Is there a gap in a chain that penalizes one entangled pair state?

Each site of an infinite chain has the states |0⟩, |1⟩, |2⟩, and H = Σhᵢ, where hᵢ acts on 2 consecutive sites as P₁, the projector on
P₁: 3|00⟩ − 2|12⟩ + 3|21⟩
Bound Δ, the infimum of the positive spectrum over all finite defects and domain walls between zero-energy states.

All bounds are rounded outwards (lower ones down, upper ones up). The percentage width comes from the printed bounds, as does the percentage after “at least”, which is rounded down.

The moves conserve the count N(1) − N(2). Up to period 3, the repeating patterns on which no term acts are 1, 2, 01, 02, 011 and 022.

Upper bounds. H maps a finite defect in such patterns only to other shapes and positions of it, and any positive level among these is at least Δ (z is the Bloch phase per step, tried at ±1). A search of hundreds of defects for low levels gave these examples:
- …111 2 111… and …111 00 111… form a closed class, which travels in steps of 1. On it 22H = [[13−6z−6z⁻¹,−6+9z⁻¹], [−6+9z,9]]. At z = 1 there is 1 zero mode, and the next level is 5/11.
- …0101 2 1010…, …1010 0 0101…, …1010 21 1010… and …0101 12 0101… form a closed class, which travels in steps of 2. On it 22H = [[13,−6+9z⁻¹,−6,−6], [−6+9z,18,9,−6z], [−6,9,9,0], [−6,−6z⁻¹,0,4]]. At z = −1 there are 2 zero modes, and the next level is 7/22.

On 3 sites, h₁+h₂ splits the strings on which it acts into connected classes:
000 012 021 120 210: [[18,−6,9,−6,9], [−6,4,−6,0,0], [9,−6,9,0,0], [−6,0,0,4,−6], [9,0,0,−6,9]]/22, eigenvalues 0 (×3), 13/22, 31/22
001 100 112 121 211 (and 1 more with this spectrum): [[9,0,0,−6,9], [0,9,−6,9,0], [0,−6,4,−6,0], [−6,9,−6,13,−6], [9,0,0,−6,9]]/22, eigenvalues 0 (×3), 8/11, 14/11

A short certificate, checked exactly, is M = {h₁,h₂} + (9/22)h₁ + (9/22)h₂ ≥ 0, with h² = h. The anticommutators have total weight 1 at distance 1, as in H², and farther terms commute and have products ≥ 0. So the translates of M add up to at most H² − (2/11)H, and Δ ≥ 2/11. On each class of connected states on which a term acts, M is
000 012 021 120 210: [[324,−108,162,−108,162], [−108,36,−54,36,−54], [162,−54,81,−54,81], [−108,36,−54,36,−54], [162,−54,81,−54,81]]/484, eigenvalues 0 (×4), 279/242
001 100 112 121 211 (and 1 more with this spectrum): [[81,−54,36,−108,81], [−54,81,−54,117,−54], [36,−54,36,−78,36], [−108,117,−78,189,−108], [81,−54,36,−108,81]]/484, eigenvalues 0 (×3), 12/121, 105/121

Lower bounds. Let εₘ be the least nonzero level of m consecutive terms with open ends. Terms more than 1 apart commute, so their products are ≥ 0, and ‖h‖ ≤ 1. Squaring the block and adding its translates, as Knabe did, then gives Δ ≥ (mεₘ − 1)/(m − 1). Gosset and Mozgunov's weights j(m + 1 − j) on the terms give (28/27)(ε₆ − 3/28) at m = 6. More flexibly, a semidefinite program makes Σᵢⱼhᵢhⱼ/(m − |i − j|) − γΣhᵢ/m + Y⊗1 − 1⊗Y ≥ 0 on the block, where Y acts on the excited states of m − 1 terms, within each class of strings that they connect. Over all translates Y cancels and only distant products are missing, so H² ≥ γH and Δ ≥ γ.
m | largest matrix | εₘ ≥ | in the class of | Knabe | Gosset–Mozgunov | unknowns in Y | γ | seconds
2 | 5 | 13/22 | 000 | 2/11 | 2/11 | 1 | 0.181 | 0.01
3 | 15 | 0.4772 | 0000 | 0.2158 | 0.246 | 9 | 0.283 | 0.03
4 | 29 | 0.4136 | 00000 | 0.218 | 0.254 | 72 | 0.290 | 0.08
5 | 87 | 0.3800 | 000000 | 9/40 | 0.259 | 579 | 0.292 | 0.5
6 | 181 | 0.3580 | 0000000 | 0.2296 | 0.260 | 4681 | 0.293 | 24

What mattered at m = 5. Each version of that inequality is limited by a worst block state (uncertified), whose products at distance 0, 1, … add up to about the best γ, in units of its energy. With Y = 0 it has 9, 25, 32, 25, 9% of its energy on successive terms, whereas Y forces equal shares.
version | products by distance | γ
Y = 0 | 1.000, −0.781, 0.009, ≈0, ≈0 | 0.227
no products beyond distance 1 | 1.000, −0.738 | 0.261
full | 1.000, −0.715, 0.007, ≈0, 0.0001 | 0.292

So 0.293 ≤ Δ ≤ 7/22, a width of 7.9% of the upper bound. The level ε₆ exceeds Δ by at least 12%.